Lower bounds from smaller clusters, for charges (−2, +2, +2, −1, −1) of masses (10, 2, 1.5, 1.5, 1) in a plane

Five point charges move in a continuous plane, with H = Σ pᵢ²/2mᵢ + Σᵢ<ⱼ qᵢqⱼ/rᵢⱼ and ħ = 1. Particles 1 to 5 have charges −2, +2, +2, −1, −1 and masses 10, 2, 1.5, 1.5, 1. E is the bottom of the spectrum, at zero total momentum. Labels such as 12 name groups of particles. Bound E by splitting H.

Bounds are rounded outwards (lower ones down, upper ones up). Gaps, and percentages of them, come from the printed numbers.

If H is split into pieces, E is at least the sum of their ground energies. An attraction −g/r with kinetic energy νk²/2, where the momentum k is conjugate to the separation, has the ground energy −2g²/ν. An isolated pair has ν = 1/mᵢ + 1/mⱼ:
attracting pairs | g | ν | energy alone
12 | 4 | 0.6 | −160/3
13 | 4 | 23/30 | −41.74
24 | 2 | 7/6 | −48/7
25 | 2 | 1.5 | −16/3
34 | 2 | 4/3 | −6
35 | 2 | 5/3 | −4.8

Drop the repulsions (14, 15, 23, 45) and divide each particle's kinetic energy equally among its attractions. Rounded down, the pairs get ν₁₂ = 0.2166; ν₁₃ = 0.2722; ν₂₄ = 0.5; ν₂₅ = 2/3; ν₃₄ = 5/9; ν₃₅ = 13/18, so E ≥ −2[16/0.2166 + 16/0.2722 + 4/0.5 + 4/(2/3) + 4/(5/9) + 4/(13/18)] ≥ −318.78. Better, particle 1 gives all to 12; 2 gives all to 12; 3 gives all to 13; 4 gives 0.5 to 24 and 0.5 to 34; 5 gives 0.5 to 25 and 0.5 to 35. Then ν₁₂ = 0.6; ν₁₃ = 2/3; ν₂₄ = ν₃₄ = 1/3; ν₂₅ = ν₃₅ = 0.5, and E ≥ −2[16/0.6 + 16/(2/3) + 2 × 4/(1/3) + 2 × 4/0.5] ≥ −181.34.

At zero total momentum p₁ can be eliminated, and any combination Σcₙpₙ with cⱼ − cᵢ = 1 (and c₁ = 0) is conjugate to the separation of i and j. A semidefinite program picks
k₁₂ = p₂ + 0.116p₃ + 0.277p₄ + 0.265p₅, ν₁₂ = 0.564
k₁₃ = 0.077p₂ + p₃ + 0.241p₄ + 0.236p₅, ν₁₃ = 0.69
k₂₄ = −0.185p₂ + 0.063p₃ + 0.815p₄ + 0.024p₅, ν₂₄ = 0.558
k₂₅ = −0.121p₂ + 0.039p₃ + 0.013p₄ + 0.879p₅, ν₂₅ = 0.696
k₃₄ = 0.038p₂ − 0.268p₃ + 0.732p₄ + 0.001p₅, ν₃₄ = 0.581
k₃₅ = 0.023p₂ − 0.179p₃ − 0.001p₄ + 0.821p₅, ν₃₅ = 0.714
To three decimals, Σνk² is 0.599p₂² + 0.765p₃² + 0.765p₄² + 1.097p₅² + 0.2p₂·p₃ + 0.2p₂·p₄ + 0.198p₂·p₅ + 0.199p₃·p₄ + 0.2p₃·p₅ + 0.199p₄·p₅, and twice the kinetic energy is 0.6p₂² + 0.767p₃² + 0.767p₄² + 1.1p₅² + 0.2p₂·p₃ + 0.2p₂·p₄ + 0.2p₂·p₅ + 0.2p₃·p₄ + 0.2p₃·p₅ + 0.2p₄·p₅. Unrounded, the latter minus the former is positive semidefinite. So E ≥ −2[16/0.564 + 16/0.69 + 4/0.558 + 4/0.696 + 4/0.581 + 4/0.714] ≥ −153.92.

A triple can also keep part of a repulsion. Each takes a positive part of the kinetic form, which fixes its three ν (rounded here, with their shares of the isolated values; the rest of each is spent in triples that lack that pair). Its energy is at least inf (hφ)/φ for its Hamiltonian h and any φ > 0 (Barta). Here log φ is a polynomial of 255 terms in compactified distances, and Bernstein expansions verify the infimum. With optimized shares:
123: potential −2.72/r₁₂ − 3.32/r₁₃ + 3.68/r₂₃, with ν₁₂ = 0.3853 (64%), ν₁₃ = 0.5684 (74%), ν₂₃ = 0.6682 (57%). Its pair 13 alone would have −38.78, and the triple is above −39.409.
124: potential −0.68/r₁₂ − 1.68/r₂₄ + 1.34/r₁₄, with ν₁₂ = 0.1143 (19%), ν₂₄ = 0.5783 (50%), ν₁₄ = 0.2237 (29%). Its pair 24 alone would have −9.761, and the triple is above −9.944.
125: potential −0.6/r₁₂ − 1.86/r₂₅ + 1.42/r₁₅, with ν₁₂ = 0.09729 (16%), ν₂₅ = 0.77920 (52%), ν₁₅ = 0.36927 (34%). Its pair 25 alone would have −8.880, and the triple is above −9.116.
134: potential −0.4/r₁₃ − 0.94/r₃₄ + 0.66/r₁₄, with ν₁₃ = 0.1008 (13%), ν₃₄ = 0.3838 (29%), ν₁₄ = 0.1150 (15%). Its pair 34 alone would have −4.604, and the triple is above −4.692.
135: potential −0.28/r₁₃ − 0.86/r₃₅ + 0.58/r₁₅, with ν₁₃ = 0.06399 (8.3%), ν₃₅ = 0.43367 (26%), ν₁₅ = 0.17970 (16%). Its pair 35 alone would have −3.411, and the triple is above −3.523.
345: potential −0.72/r₃₄ − 1/r₃₅ + 1/r₄₅, with ν₃₄ = 0.2624 (20%), ν₃₅ = 0.4547 (27%), ν₄₅ = 0.1899 (11%). Its pair 35 alone would have −4.399, and the triple is above −4.479.
234: potential −0.32/r₂₄ − 0.34/r₃₄ + 0.28/r₂₃, with ν₂₄ = 0.1732 (15%), ν₃₄ = 0.1881 (14%), ν₂₃ = 0.0021 (0.18%). Its pair 34 alone would have −1.229, and the triple is above −1.818.
235: potential −0.14/r₂₅ − 0.14/r₃₅ + 0.04/r₂₃, with ν₂₅ = 0.1156 (7.7%), ν₃₅ = 0.1191 (7.1%), ν₂₃ = 0.0009 (0.077%). Its pair 25 alone would have −0.339, and the triple is above −0.821, by a smaller φ of 71 terms.
No attraction goes to 245. So E ≥ −39.409 − 9.944 − 9.116 − 4.692 − 3.523 − 4.479 − 1.818 − 0.821 ≥ −73.81.

From above, 300 correlated Gaussians give E ≤ −64.34, in ball arithmetic. Relative to that energy:
pieces | E ≥ | gap | seconds
pairs, equal shares | −318.78 | 395% | –
pairs, tuned shares | −181.34 | 182% | –
pairs, mixed momenta | −153.92 | 139% | 0.08
triples | −73.81 | 15% | 570
Thus −73.81 ≤ E ≤ −64.34, from the row for triples. Triples close 89% of the gap that pairs leave.

The rest is uncertified. The triples' own trial energies add up to −72.41, so up to about 15% of their gap comes from bounding them, and the rest from the splitting. With the repulsions dropped, the best triples would give about −149. In the Gaussian state the repulsion is 9.68 (14), 7.24 (15), 26.5 (23) and 2.75 (45), or 52% of the pairs' gap of 89.58. Each triple's mean in that state exceeds its bound. The last column is the loss, relative to |E|, of the best splitting without that triple and its copies.
triple | mean | excess, over all copies | loss without it
123 | −37.432 | 1.977 | 45%
124 | −8.527 | 1.417 | 8.5%
125 | −7.872 | 1.244 | 6.9%
134 | −3.553 | 1.139 | 2.2%
135 | −2.586 | 0.937 | 1.5%
345 | −3.050 | 1.429 | 2.3%
234 | −0.786 | 1.032 | under 0.5%
235 | −0.533 | 0.288 | under 0.5%

The relaxations' optimal ⟨1/r⟩, beside the Gaussian state's:
pairs | coupling | pairs' optimum | triples' optimum | Gaussians
12 | −4 | 28.4 | 18 | 23.2
13 | −4 | 23.2 | 13 | 11.1
14 | +2 | dropped | 3.9 | 4.84
15 | +2 | dropped | 3.2 | 3.62
23 | +4 | dropped | 4.1 | 6.62
24 | −2 | 14.3 | 7.4 | 5.22
25 | −2 | 11.5 | 5.9 | 3.81
34 | −2 | 13.8 | 7.2 | 5.73
35 | −2 | 11.2 | 5.8 | 4.11
45 | +1 | dropped | 2.3 | 2.75